Temple and Schur bounds for Ni₄ as a square with coupled diagonals

All 4 sites are Ni²⁺ (s = 1). H = Σ J Sᵢ·Sⱼ over 6 bonds (model values, cm⁻¹):
J = 20 on 1–2, 1–4, 3–4
J = 16 on 2–3
J = 10 on 1–3, 2–4
Bound E(S), the lowest energy of total spin S, and find the ground state's spin.

Bounds are rounded outwards (lower ones down, upper ones up), and the squared elements w and the terms of Schur's sum are rounded up. Errors and differences come from the printed numbers.

With S(…) summing spins, H is H₀ = 10 S₁·S₃ + 10 S₂·S₄ + 20 S(1,3)·S(2,4) plus V = −4 S₂·S₃. If S(1,3) and S(2,4) have spins a and b, H₀ has Kambe's levels ε = −5 a(a+1) − 5 b(b+1) + 10 S(S+1) − 40. Also −4 S₂·S₃ ≥ −4×1×1 = −4.

By Weyl, a sector's nth level is at least its nth ε − 4; ρ is this bound for n = 2. Its first Kambe state has ⟨H⟩ = η ≥ E, where each bond of V adds J × projection factors × the dot product of the groups it joins. V's squared elements w to other states follow from 6j symbols, and only nonzero ones are listed. Temple gives E ≥ η − Σw/(ρ − η) if η < ρ. The Schur complement gives E ≥ L if L < ρ and Σ w/(ε − 4 − L) ≤ η − L.

S = 0, 3 multiplets: (a, b) = (2, 2) at ε = −100, (1, 1) at −60, (0, 0) at −40.
  η = −100 − 4×(1/2)×(1/2)×(−6) = −94, and ρ = −64.
  To (1, 1) at −60: w = 4²×5/12 < 6.6667
  Temple: E ≥ −94 − 6.6667/30 ≥ −94.223.
  Schur: L = −94.221 works, as 6.6667/30.221 ≤ 0.2206 ≤ 0.221.

S = 1, 6 multiplets: (a, b) = (2, 2) at ε = −80, (1, 2) at −60, (2, 1) at −60, (1, 1) at −40, …
  η = −80 − 4×(1/2)×(1/2)×(−5) = −75, and ρ = −64.
  To (1, 2) at −60: w = 4²×3/16 = 3
  To (2, 1) at −60: w = 4²×3/16 = 3
  To (1, 1) at −40: w = 4²×5/16 = 5
  Temple: E ≥ −75 − 11/11 ≥ −76.000.
  Schur: L = −75.672 works, as 3/11.672 + 3/11.672 + 5/31.672 ≤ 0.25703 + 0.25703 + 0.15787 = 0.67193 ≤ 0.672.

Diagonalization certifies −94.18626 ≤ E(0) ≤ −94.18625. Errors from that upper end, relative to η − E ≈ −94 + 94.18625 = 0.18625, with Schur and Ritz keeping the lowest Kambe states exactly:
  Weyl: ≥ −104 (5269%)
  Temple: ≥ −94.223 (20%)
  1 state: ≥ −94.221 (19%), ≤ −94 (100%)
  2 states: ≥ −94.18643 (0.097%), ≤ −94.1842 (1.1%)
With the true second level, about −58.936, in place of ρ, Temple's formula would give −94 − 6.6667/35.064 ≈ −94.1901, an error of 2.1%.

For other spins Weyl gives E(2) ≥ −44 from (2, 2), E(3) ≥ 16 from (2, 2), E(4) ≥ 96 from (2, 2). So S = 0 is lowest, by between −75.672 + 94.18625 = 18.51425 and −75 + 94.18626 = 19.18626 cm⁻¹.